From DQG towards DQG+T1+T2, one inequality at a time: cyclobutanone (C₄H₆O) with C1–C2 and C1–C4 at 1.8 Å, (6e, 6o)

The model geometry is C2v, with these bond lengths in Å: C1–O 1.20; C1–C2, C1–C4 1.51; C2–C3, C3–C4 1.54; C2–H1, C2–H2, C4–H5, C4–H6 1.09; C3–H3, C3–H4 1.09. Angles: C4–C3–C2 90°, H3–C3–C2 114°, H1–C2–C3 116°. Dihedrals: H1–C2–C3–C4 116°, C4–C3–C2–C1 0°, O–C1–C2–C3 180°, H3–C3–C2–C1 about 116°. From there C1–C2 and C1–C4 are set to 1.8 Å, with the other exactly given coordinates fixed. H is the Coulomb Hamiltonian of 6 electrons in the 6 natural orbitals of a ¹A₁ CASSCF/6-31G solution, with 16 inner orbitals (9 a₁, 1 a₂, 2 b₁, 4 b₂) kept full. This finite model is defined by its integrals in double precision, and its lower bounds say nothing about the continuum.

Orbitals (C2v labels; main atomic weights):
1 (a₁): σ(C1–C2, C1–C4); C2/C4 2p 39%, C1 2s 37%
2 (b₂): σ(C1–C2, C1–C4); C2/C4 2p 47%, C1 2p 41%
3 (b₁): π(C1–O); O 2p 64%, C1 2p 36%
4 (b₁): π*(C1–O); C1 2p 62%, O 2p 35%
5 (a₁): σ*(C1–C2, C1–C4); C2/C4 2p 48%, C1 2s 31%
6 (b₂): σ*(C1–C2, C1–C4); C1 2p 48%, C2/C4 2p 33%

The determinant Φ with occupations |222000⟩ lies at −229.6144 hartree. E is H's lowest singlet eigenvalue, in millihartree (mEh) from there, and −E will be called the correlation energy. Starting from the DQG lower bound, how much does each short violated inequality of type T1 or T2 buy?

Energy bounds are rounded outwards (lower ones down, upper ones up). The gaps and percentages that follow come from the printed numbers.

⟨H⟩ is linear in the one- and two-electron density matrices (the moments), so its minimum under conditions that every state obeys is a lower bound, here certified in interval arithmetic. The minimizing moments are called the optimum. With annihilators a, occupations n = a†a and their total N, ⟨B†B⟩ ≥ 0 for any linear combination B of monomials aa (D), a†a† (Q) or a†a (G). For aaa (T1) or a†aa (T2), the three-electron terms cancel in ⟨B†B + BB†⟩ ≥ 0. The moments are spin-invariant, and obey the sum rules ⟨X(N − 6)⟩ = ⟨XS_z⟩ = 0 for X = 1 or a†a.

Full CI (55 ¹A₁ functions) gives a state Ψ with the leading weights |222000⟩ 0.910, |220200⟩ 0.038, |112011⟩ 0.019, |202002⟩ 0.012, |202020⟩ 0.0072, |022020⟩ 0.0058 and occupations 1.960, 1.939, 1.915, 0.086, 0.052, 0.048. Ψ proves E ≤ −97.1910 and is numerically exact, so a lower bound's gap to that is its own slack. DQG gives E ≥ −105.39, a gap of 8.4% of the correlation energy, and DQG+T1+T2 gives E ≥ −97.3503 (0.16%, in 0.3 s). Each step below finds a few monomials that expose a violation in the last optimum, imposes the condition on all their combinations (a small block of its matrix), and minimizes again. Progress is given as a share of the way from DQG to DQG+T1+T2. Moments are uncertified, and those of the DQG optimum include the occupations 1.951, 1.939, 1.906, 0.094, 0.053, 0.056.

Step 1. The optimum violates T1 on orbitals 1 [σ(C1–C2, C1–C4)], 3 [π(C1–O)] and 4 [π*(C1–O)]. For B = a₄↓a₃↑a₁↑ (braces are anticommutators), {B†, B} = n₁↑n₃↑n₄↓ + (1−n₁↑)(1−n₃↑)(1−n₄↓) = 1 − n₁↑ − n₃↑ − n₄↓ + n₁↑n₃↑ + n₁↑n₄↓ + n₃↑n₄↓ has the rounded mean 0.000 in Ψ, but −0.004 in that optimum. Then E ≥ −105.06, up by 0.33, and 4.1% of the way.

Step 2. The optimum violates T1 on orbitals 3 [π(C1–O)], 4 [π*(C1–O)] and 6 [σ*(C1–C2, C1–C4)]. For B = a₆↑a₄↓a₃↑, {B†, B} = n₃↑n₄↓n₆↑ + (1−n₃↑)(1−n₄↓)(1−n₆↑) = 1 − n₃↑ − n₄↓ − n₆↑ + n₃↑n₄↓ + n₃↑n₆↑ + n₄↓n₆↑ has the mean 0.001 in Ψ, but −0.004 in that optimum. Then E ≥ −104.71, up by 0.35, and 8.5% of the way.

Step 3. The optimum violates T2 on orbitals 1 [σ(C1–C2, C1–C4)], 3 [π(C1–O)] and 4 [π*(C1–O)]. Take B₁ = a†₄↓a₃↑a₁↑ and B₂ = a†₁↓a₄↑a₃↑.
rounded mean of | Ψ | after step 2
{B₁†, B₁} = n₁↑n₃↑(1−n₄↓) + (1−n₁↑)(1−n₃↑)n₄↓ = n₄↓ + n₁↑n₃↑ − n₁↑n₄↓ − n₃↑n₄↓ | 0.939 | 0.942
{B₂†, B₂} = (1−n₁↓)n₃↑n₄↑ + n₁↓(1−n₃↑)(1−n₄↑) | 0.001 | 0.000
{B₁†, B₂} = [n₃↑ + (1−n₃↑)]a†₁↑a†₁↓a₄↓a₄↑ = a†₁↑a†₁↓a₄↓a₄↑ | −0.024 | −0.062
In the last column B₂ has a mean square of about zero, which by Cauchy–Schwarz leaves no room for such a cross term. For B = B₁ + 10B₂, ⟨B†B + BB†⟩ = 0.942 + 100×0.000 − 20×0.062 = −0.298, against 0.559 in Ψ. Then E ≥ −104.25, up by 0.46, and 14% of the way.

Step 4. The optimum violates T1 on orbitals 1, 2 [σ(C1–C2, C1–C4)] and 5 [σ*(C1–C2, C1–C4)]. Take B₁ = a₅↑a₂↓a₁↑ and B₂ = a₅↓a₂↑a₁↑.
rounded mean of | Ψ | after step 3
{B₁†, B₁} = n₁↑n₂↓n₅↑ + (1−n₁↑)(1−n₂↓)(1−n₅↑) = 1 − n₁↑ − n₂↓ − n₅↑ + n₁↑n₂↓ + n₁↑n₅↑ + n₂↓n₅↑ | 0.0071 | 0.0029
{B₂†, B₂} = n₁↑n₂↑n₅↓ + (1−n₁↑)(1−n₂↑)(1−n₅↓) | 0.0020 | −0.0006
{B₁†, B₂} = [n₁↑ + (1−n₁↑)]a†₂↓a†₅↑a₅↓a₂↑ = a†₂↓a†₅↑a₅↓a₂↑ | 0.0025 | 0.0037
The last column's −0.0006 for B₂ is already impossible, and the cross term makes it worse. For B = B₁ − B₂, ⟨B†B + BB†⟩ = 0.0029 − 0.0006 − 2×0.0037 = −0.0051, against 0.0041 in Ψ. Then E ≥ −104.12, up by 0.13, and 16% of the way.

Step 5. The optimum violates T1 on orbitals 1, 2 [σ(C1–C2, C1–C4)], 3 [π(C1–O)], 4 [π*(C1–O)] and 6 [σ*(C1–C2, C1–C4)]. Take B₁ = a₆↓a₂↑a₁↑ and B₂ = a₄↓a₃↑a₁↑.
rounded mean of | Ψ | after step 4
{B₁†, B₁} = n₁↑n₂↑n₆↓ + (1−n₁↑)(1−n₂↑)(1−n₆↓) = 1 − n₁↑ − n₂↑ − n₆↓ + n₁↑n₂↑ + n₁↑n₆↓ + n₂↑n₆↓ | 0.0013 | 0.0003
{B₂†, B₂} = n₁↑n₃↑n₄↓ + (1−n₁↑)(1−n₃↑)(1−n₄↓) | 0.0002 | 0.0000
{B₁†, B₂} = [n₁↑ + (1−n₁↑)]a†₂↑a†₆↓a₄↓a₃↑ = a†₂↑a†₆↓a₄↓a₃↑ | 0.0001 | −0.0032
In the last column B₂ has a mean square of about zero, which by Cauchy–Schwarz leaves no room for such a cross term. For B = B₁ + B₂, ⟨B†B + BB†⟩ = 0.0003 + 0.0000 − 2×0.0032 = −0.0061, against 0.0017 in Ψ. Then E ≥ −103.85, up by 0.27, and 19% of the way.

Step 6. The optimum violates T1 on orbitals 1, 2 [σ(C1–C2, C1–C4)], 3 [π(C1–O)] and 5, 6 [σ*(C1–C2, C1–C4)]. Take B₁ = a₅↑a₃↑a₁↑ and B₂ = a₆↑a₃↑a₂↑.
rounded mean of | Ψ | after step 5
{B₁†, B₁} = n₁↑n₃↑n₅↑ + (1−n₁↑)(1−n₃↑)(1−n₅↑) = 1 − n₁↑ − n₃↑ − n₅↑ + n₁↑n₃↑ + n₁↑n₅↑ + n₃↑n₅↑ | 0.0103 | 0.0134
{B₂†, B₂} = n₂↑n₃↑n₆↑ + (1−n₂↑)(1−n₃↑)(1−n₆↑) | 0.0042 | −0.0006
{B₁†, B₂} = [n₃↑ + (1−n₃↑)]a†₁↑a†₅↑a₆↑a₂↑ = a†₁↑a†₅↑a₆↑a₂↑ | 0.0065 | 0.0061
The last column's −0.0006 for B₂ is already impossible, and the cross term makes it worse. For B = B₁ − 2B₂, ⟨B†B + BB†⟩ = 0.0134 − 4×0.0006 − 4×0.0061 = −0.0134, against 0.0011 in Ψ. Then E ≥ −103.61, up by 0.24, and 22% of the way.

Step 7. The optimum violates T2 on orbitals 1, 2 [σ(C1–C2, C1–C4)], 4 [π*(C1–O)] and 5, 6 [σ*(C1–C2, C1–C4)]. Take B₁ = a†₄↓a₆↑a₁↑ and B₂ = a†₄↓a₅↑a₂↑.
rounded mean of | Ψ | after step 6
{B₁†, B₁} = n₁↑(1−n₄↓)n₆↑ + (1−n₁↑)n₄↓(1−n₆↑) = n₄↓ − n₁↑n₄↓ + n₁↑n₆↑ − n₄↓n₆↑ | 0.0196 | 0.0258
{B₂†, B₂} = n₂↑(1−n₄↓)n₅↑ + (1−n₂↑)n₄↓(1−n₅↑) | 0.0126 | 0.0080
{B₁†, B₂} = [(1−n₄↓) + n₄↓]a†₁↑a†₆↑a₅↑a₂↑ = a†₁↑a†₆↑a₅↑a₂↑ | 0.0151 | 0.0167
In the last column the cross term's size exceeds the Cauchy–Schwarz limit √(0.0258×0.0080) = 0.0144. For B = B₁ − 2B₂, ⟨B†B + BB†⟩ = 0.0258 + 4×0.0080 − 4×0.0167 = −0.0090, against 0.0096 in Ψ. Then E ≥ −103.57, up by 0.04, and 23% of the way.

Step 8. The optimum violates T2 on orbitals 1 [σ(C1–C2, C1–C4)], 3 [π(C1–O)], 4 [π*(C1–O)] and 5 [σ*(C1–C2, C1–C4)]. Take B₁ = a†₄↓a₅↑a₃↓ and B₂ = a†₄↓a₄↑a₁↓.
rounded mean of | Ψ | after step 7
{B₁†, B₁} = n₃↓(1−n₄↓)n₅↑ + (1−n₃↓)n₄↓(1−n₅↑) = n₄↓ − n₃↓n₄↓ + n₃↓n₅↑ − n₄↓n₅↑ | 0.0620 | 0.0571
{B₂†, B₂} = n₁↓n₄↑(1−n₄↓) + (1−n₁↓)(1−n₄↑)n₄↓ | 0.0025 | 0.0009
{B₁†, B₂} = [(1−n₄↓) + n₄↓]a†₃↓a†₅↑a₄↑a₁↓ = a†₃↓a†₅↑a₄↑a₁↓ | −0.0096 | −0.0133
In the last column the cross term's size exceeds the Cauchy–Schwarz limit √(0.0571×0.0009) = 0.0072. For B = B₁ + 3B₂, ⟨B†B + BB†⟩ = 0.0571 + 9×0.0009 − 6×0.0133 = −0.0146, against 0.0269 in Ψ. Then E ≥ −103.38, up by 0.19, and 25% of the way.

Some later steps, taken in the same way:
step | type | the block's lowest eigenvalue | E ≥ | of the way | gap over −E
10 | T1 | −0.0016 | −103.10 | 28% | 6.1%
15 | T1 | −0.0018 | −102.60 | 35% | 5.6%
20 | T1 | −0.0019 | −101.87 | 44% | 4.8%
30 | T1 | −0.00087 | −101.20 | 52% | 4.1%
40 | T2 | −0.00091 | −100.89 | 56% | 3.8%

At step 10, withdrawing the block of step 1, 2, 3, 4, 5, 6, 7 or 8 would cost under 0.01, under 0.01, 0.38, 0.11, 0.20, 0.30, 0.04 or 0.35 mEh. After step 40, the whole matrices still have an eigenvalue of −0.0030 in T1 and −0.0053 in T2.